Whole electrons as constraints: FNB⁻ as the B–N bond stretches, (8e, 7o)

The model geometry is Cs, with these bond lengths in Å: B–N 1.31; N–F 1.36. Angle: F–N–B 150°. From there B–N is set to r = 1.31, 2.6, 3.3 and 4.2 Å, the pieces moving rigidly. At each point H is the Coulomb Hamiltonian of 8 electrons in the 7 active orbitals of a ¹A′ CASSCF/STO-3G solution, with 7 inner orbitals (6 a′, 1 a″) kept full. This finite model is defined by its integrals in double precision, and its lower bounds say nothing about the continuum.

The active orbitals are rotated to diagonalize their Löwdin population on one side of the bond, A (B), assigned to A if that exceeds ½, and made natural within each side. At 4.2 Å, A has orbitals 1, 2, 3 and 4 of these (Cs labels):
1 (a′): B 2s
2 (a″): B 2pπ
3 (a′): B 2p
4 (a′): B 2p
5 (a′): on N; N 2s 74%, N 2p 19%
6 (a′): N 2p
7 (a″): N 2pπ

E(r) is H's lowest singlet eigenvalue, in millihartree (mEh) from −175.938 hartree, and the stretching energy is E(4.2 Å) − E(1.31 Å). Do the density-matrix lower bounds share out fractions of an electron, and what does it buy to forbid that?

Energy bounds are rounded outwards (lower ones down, upper ones up). The gaps and percentages that follow come from the printed numbers.

⟨H⟩ is linear in the one- and two-electron density matrices (the moments), so its minimum under conditions that every state obeys is a lower bound, here certified in interval arithmetic. The minimizing moments are called the optimum. With annihilators a, occupations n = a†a and their total N, ⟨B†B⟩ ≥ 0 for any linear combination B of monomials aa (D), a†a† (Q) or a†a (G). For aaa (T1) or a†aa (T2), the three-electron terms cancel in ⟨B†B + BB†⟩ ≥ 0. The moments are spin-invariant, and obey the sum rules ⟨X(N − 8)⟩ = ⟨XS_z⟩ = 0 for X = 1 or a†a.

A count K, meaning a sum of occupations with integer coefficients, has integer eigenvalues, so ⟨(K − j)(K − j − 1)⟩ ≥ 0 for every whole j. This cut is linear in the moments. It says that if ⟨K⟩ has the fractional part f, then K's variance is at least f(1 − f), where G only asks for 0.

Full CI gives a numerically exact trial state Ψ, and a stretching energy of 296.033 mEh. Each lower bound below is followed by its gap to the trial energy, as a share of that. N_A counts the active electrons on A, and is listed by its mean and variance (rounded and uncertified). A ! marks a variance that no state could have.
r | E ≤ | N_A in Ψ | E ≥ by DQG | its N_A | E ≥ by DQG+T1+T2 | its N_A
1.31 Å | 0.225 | 3.686, 0.712 | −10.63 (3.7%) | 3.699, 0.679 | −0.203 (0.14%) | 3.687, 0.708
2.6 Å | 257.65 | 3.259, 0.200 | 205.2 (18%) | 3.437, 0.059 ! | 219.1 (13%) | 3.431, 0.051 !
3.3 Å | 289.919 | 3.061, 0.057 | 210.4 (27%) | 3.431, 0.004 ! | 220.0 (24%) | 3.431, 0.003 !
4.2 Å | 296.258 | 3.001, 0.001 | 205.6 (31%) | 3.435, 0.000 ! | 215.1 (27%) | 3.434, 0.000 !
So at 4.2 Å, DQG and DQG+T1+T2 share the charge between the sides as no state or mixture of states could.

At 4.2 Å, Ψ has the leading weights |2100221⟩ 0.906, |2010212⟩ 0.035, |0120221⟩ 0.029, |0102221⟩ 0.028 (digits are occupations), and the mean occupations 1.88, 0.97, 0.09, 0.06, 2.00, 1.96, 1.04. The DQG optimum has 1.85, 0.65, 0.64, 0.30, 2.00, 1.28, 1.28. Another singlet lies within 1 mEh of Ψ, so a difference in occupations need not be an error. A search over coefficients 0 and ±1 now adds, at first one at a time, cuts that are violated by over 0.001 (n with no arrow counts both spins). Each line describes the optimum under the cuts above it, only the first few are shown, and a sum marked ≈ was taken before rounding. From DQG, each line's cut is the best of up to six tried, except an opening one for N_A.

From DQG, where E ≥ 205.6:
K = N_A = n₁ + n₂ + n₃ + n₄ has the mean 1.848 + 0.647 + 0.643 + 0.296 ≈ 3.435 and, from its terms' variances and covariances, the variance 0.275 + 0.287 + 0.278 + 0.341 + 2(−0.079 − 0.076 − 0.120 − 0.096 − 0.113 − 0.107) ≈ 0.000, below 0.435×0.565 = 0.246 (in Ψ, 3.001 and 0.001). Imposing ⟨(K − 3)(K − 4)⟩ ≥ 0 gives E ≥ 287.18, with 90% of the gap closed.
K = n₁↑ + n₆↑ + n₇↑ − n₁↓ has the mean 1.499 and the variance 0.184, below 0.499×0.501 = 0.250 (in Ψ, 1.499 and 0.251). Imposing ⟨(K − 1)(K − 2)⟩ ≥ 0 gives E ≥ 289.83, with 93% of the gap closed so far.
K = n₁↑ + n₆ + n₇ has the mean 3.873 and the variance 0.026, below 0.873×0.127 = 0.111 (in Ψ, 3.940 and 0.056). Imposing ⟨(K − 3)(K − 4)⟩ ≥ 0 gives E ≥ 290.91, with 94% of the gap closed so far.
K = n₁↑ + n₇↑ − n₁↓ has the mean 0.536 and the variance 0.206, below 0.536×0.464 = 0.249 (in Ψ, 0.518 and 0.250). Imposing ⟨K(K − 1)⟩ ≥ 0 gives E ≥ 291.34, with 95% of the gap closed so far.
K = n₁↑ + n₆↑ − n₁↓ has the mean 0.663 and the variance 0.189, below 0.663×0.337 = 0.223 (in Ψ, 0.981 and 0.019). Imposing ⟨K(K − 1)⟩ ≥ 0 gives E ≥ 292.71, with 96% of the gap closed so far.

From DQG+T1+T2, where E ≥ 215.1:
K = N_A = n₁ + n₂ + n₃ + n₄ has the mean 3.434 and the variance 0.000, below 0.434×0.566 = 0.246 (in Ψ, 3.001 and 0.001). Imposing ⟨(K − 3)(K − 4)⟩ ≥ 0 gives E ≥ 296.236, with 99.97% of the gap closed.

At 2.6 Å, the orbitals are 1 [B 2s, a′], 2 [B 2pπ, a″], 3 [B 2p, a′], 4 [B 2p, a′], 5 [on N, a′], 6 [N 2p, a′] and 7 [N 2pπ, a″], with the first 4 on A. Ψ has the leading weights |2100221⟩ 0.610, |2110211⟩ 0.225, |2010212⟩ 0.076, |0102221⟩ 0.019, and the mean occupations 1.90, 0.91, 0.37, 0.08, 1.98, 1.66, 1.10. The DQG optimum has 1.85, 0.74, 0.54, 0.31, 1.94, 1.36, 1.26.

From DQG, where E ≥ 205.2:
K = N_A = n₁ + n₂ + n₃ + n₄ has the mean 1.850 + 0.741 + 0.540 + 0.306 ≈ 3.437 and, from its terms' variances and covariances, the variance 0.268 + 0.266 + 0.310 + 0.274 + 2(−0.048 − 0.083 − 0.140 − 0.135 − 0.078 − 0.046) ≈ 0.059, below 0.437×0.563 = 0.246 (in Ψ, 3.259 and 0.200). Imposing ⟨(K − 3)(K − 4)⟩ ≥ 0 gives E ≥ 238.14, with 63% of the gap closed.
K = n₁↑ + n₇↑ − n₁↓ has the mean 0.620 and the variance 0.198, below 0.620×0.380 = 0.236 (in Ψ, 0.550 and 0.249). Imposing ⟨K(K − 1)⟩ ≥ 0 gives E ≥ 239.84, with 66% of the gap closed so far.
K = n₁↑ + n₆↑ − n₁↓ has the mean 0.738 and the variance 0.172, below 0.738×0.262 = 0.193 (in Ψ, 0.831 and 0.141). Imposing ⟨K(K − 1)⟩ ≥ 0 gives E ≥ 241.02, with 68% of the gap closed so far.

From DQG+T1+T2, where E ≥ 219.1:
K = N_A = n₁ + n₂ + n₃ + n₄ has the mean 3.431 and the variance 0.051, below 0.431×0.569 = 0.245 (in Ψ, 3.259 and 0.200). Imposing ⟨(K − 3)(K − 4)⟩ ≥ 0 gives E ≥ 251.18, with 83% of the gap closed.

The lower bounds after up to 19 such cuts each (at most 12 a round), with the share of each gap that the cut for N_A alone closes, and that all of them close (– if the search found none violated by over 0.001 at the start, or there was no gap):
r | DQG and cuts | N_A alone | all cuts | DQG+T1+T2 and cuts | N_A alone | all cuts
1.31 Å | −10.57 (3.6%) | – | 0.6% | −0.203 (0.14%) | – | –
2.6 Å | 241.03 (5.6%) | 63% (E ≥ 238.14) | 68% | 251.18 (2.2%) | 83% (E ≥ 251.18) | 83%
3.3 Å | 283.92 (2.0%) | 87% (E ≥ 279.55) | 92% | 289.334 (0.20%) | 99.2% (E ≥ 289.334) | 99.2%
4.2 Å | 292.71 (1.2%) | 90% (E ≥ 287.18) | 96% | 296.236 (0.0074%) | 99.97% (E ≥ 296.236) | 99.97%

At 4.2 Å, DQG with cuts (7.5 s, the whole search included) is tighter than DQG+T1+T2 without (2.7 s). In this orbital space the stretching energy is at least 205.6 − 0.225 = 205.375 mEh by DQG, and at least 296.236 − 0.225 = 296.011 by DQG+T1+T2 and cuts.